A ground-state bootstrap for a spin-½ chain with XX, XZ and YY terms

Each site n ∈ ℤ has a spin ½, with Pauli matrices Xₙ, Yₙ, Zₙ, and

H = Σₙ [XₙXₙ₊₁ − 0.5 XₙZₙ₊₁ − YₙYₙ₊₁].

Without a trial state, bound ⟨XₙZₙ₊₁⟩ and the energy per site, e, in every translation-invariant ground state.

Bounds are rounded outwards (lower ones down, upper ones up). Widths and percentages come from the printed bounds.

A ground state is stationary and no local operator A can lower its energy, so ⟨[H, A]⟩ = 0 and ⟨A†[H, A]⟩ ≥ 0. Here

[H, Xₙ] = 2i(−0.5Xₙ₋₁Yₙ + Yₙ₋₁Zₙ + ZₙYₙ₊₁),
[H, Yₙ] = 2i(0.5Xₙ₋₁Xₙ + Xₙ₋₁Zₙ + ZₙXₙ₊₁ − 0.5ZₙZₙ₊₁),
[H, Zₙ] = 2i(−Xₙ₋₁Yₙ − Yₙ₋₁Xₙ − XₙYₙ₊₁ − YₙXₙ₊₁ + 0.5YₙZₙ₊₁).

A semidefinite program over locally translation-invariant density matrices on three spins gives only ⟨XₙZₙ₊₁⟩ ≥ −0.708. Each line adds one equation, or the real part of one inequality, rescaled and with its strings translated to the origin. It was picked for its gain and brevity, from up to 12 violated ones tried at that step. Its value at the previous optimum and the program's new bound follow. Any last steps that gained almost nothing are left out.
- A = 2Y₂ − iX₁X₂ − iX₁Z₂: ⟨21X₁X₂ − 14X₁Z₂ − 8Y₁Y₂ − 2Z₁X₂ + Z₁Z₂ + 8X₁X₃ − 4X₁Z₃⟩ ≤ −12 (was 10.08), and now ⟨XₙZₙ₊₁⟩ ≥ −0.237.
- A = Y₁: ⟨X₁X₂ + 2X₁Z₂ + 2Z₁X₂ − Z₁Z₂⟩ = 0 (was −2.15), and now ⟨XₙZₙ₊₁⟩ ≥ −0.115.
- A = X₁ − 2X₂ + 2iY₁Z₂: ⟨8X₁X₂ − 17X₁Z₂ − 36Y₁Y₂ + 8Z₁X₂ − 8Z₁Z₂ + 4X₁Z₃ + 16Y₁Y₃⟩ ≤ −16 (was −7.23), and now ⟨XₙZₙ₊₁⟩ ≥ −0.043.
- A = 2X₂ − 2iY₁Z₂ + iZ₁Y₂: ⟨12X₁X₂ − 17X₁Z₂ − 36Y₁Y₂ + 8Z₁X₂ − 8Z₁Z₂ − 16X₁X₃ + 4X₁Z₃ + 16Y₁Y₃⟩ ≤ −16 (was −11.89), and now ⟨XₙZₙ₊₁⟩ ≥ −0.029.

Starting afresh from ⟨XₙZₙ₊₁⟩ ≤ 0.708:
- A = Y₁ − iZ₁X₂: ⟨4X₁X₂ − X₁Z₂ − 2Y₁Y₂ + 2X₁X₃⟩ ≤ −2 (was −0.71), and now ⟨XₙZₙ₊₁⟩ ≤ 0.666.
- A = Y₁: ⟨X₁X₂ + 2X₁Z₂ + 2Z₁X₂ − Z₁Z₂⟩ = 0 (was 2.31), and now ⟨XₙZₙ₊₁⟩ ≤ 0.607.
- A = 2X₁ + iY₁X₂ − iZ₁Y₂: ⟨4X₁X₂ + X₁Z₂ − 12Y₁Y₂ − 2Z₁X₂ + 2X₁X₃ + 2X₁Z₃ + 4Y₁Y₃⟩ ≤ −4 (was 0.81), and now ⟨XₙZₙ₊₁⟩ ≤ 0.457.

Starting afresh from e ≤ 1.436:
- A = Z₁ + Z₂ + 2iY₁X₂: ⟨14X₁X₂ − 3X₁Z₂ − 14Y₁Y₂ + 8Z₁Z₂ + 4X₁X₃ + 4Y₁Y₃⟩ ≤ −8 (was 26.00), and now e ≤ 0.001.
- A = Y₂ − iX₁Z₂ − iZ₁X₂: ⟨6X₁X₂ − 2X₁Z₂ − 2Y₁Y₂ − 2Z₁Z₂ + 2X₁X₃ − X₁Z₃ − 4Y₁Y₃⟩ ≤ −2 (was 2.00), and now e ≤ −0.156.
- A = 2X₁ + iY₁Z₂ − 2iZ₁Y₂: ⟨12X₁X₂ − 11X₁Z₂ − 36Y₁Y₂ − 8Z₁Z₂ − 16X₁X₃ + 8X₁Z₃ + 16Y₁Y₃⟩ ≤ −16 (was 16.53), and now e ≤ −0.513.

The state may be averaged over complex conjugation and over the Pauli strings that commute with H, which settles many equations. With the remaining ones that fit the window (for single strings A within it), and the inequalities of all A on k adjacent spins, the bounds are as follows. Widths are those of e, relative to the estimate |e| ≈ 1.33739 from the trial state below.

spins | k | equations | ⟨XₙZₙ₊₁⟩ | e | width / |e| | time
3 | 2 | 1 | 0.075 to 0.367 | −1.487 to −0.706 | 58% | 0.08 s
4 | 3 | 14 | 0.157 to 0.309 | −1.487 to −1.006 | 36% | 0.2 s
5 | 3 | 40 | 0.182 to 0.288 | −1.400 to −1.063 | 25% | 0.5 s
6 | 3 | 200 | 0.186 to 0.281 | −1.400 to −1.108 | 22% | 6 s

A matrix-product state of bond dimension 32 has ⟨XₙZₙ₊₁⟩ = 0.2492 and proves e ≤ −1.33739. On six spins:

conditions | ⟨XₙZₙ₊₁⟩
equations only | −0.513 to 0.471
equations, k = 1 | −0.336 to 0.454
equations, k = 2 | 0.101 to 0.315
equations, k = 3 | 0.186 to 0.281
e ≤ −1.33739 only | 0.008 to 0.467
equations, k = 3, e ≤ −1.33739 | 0.216 to 0.276

The interval from commutators, of width 0.095, is 4.8 times narrower than the one from the trial energy, of width 0.459. On six spins positivity alone gives e ≥ −1.400, and commutators add nothing to these digits. Without a trial state, the best bounds are 0.186 ≤ ⟨XₙZₙ₊₁⟩ ≤ 0.281 and −1.400 ≤ e ≤ −1.108. They come from the first table's row for six spins. The programs' certificates are not printed.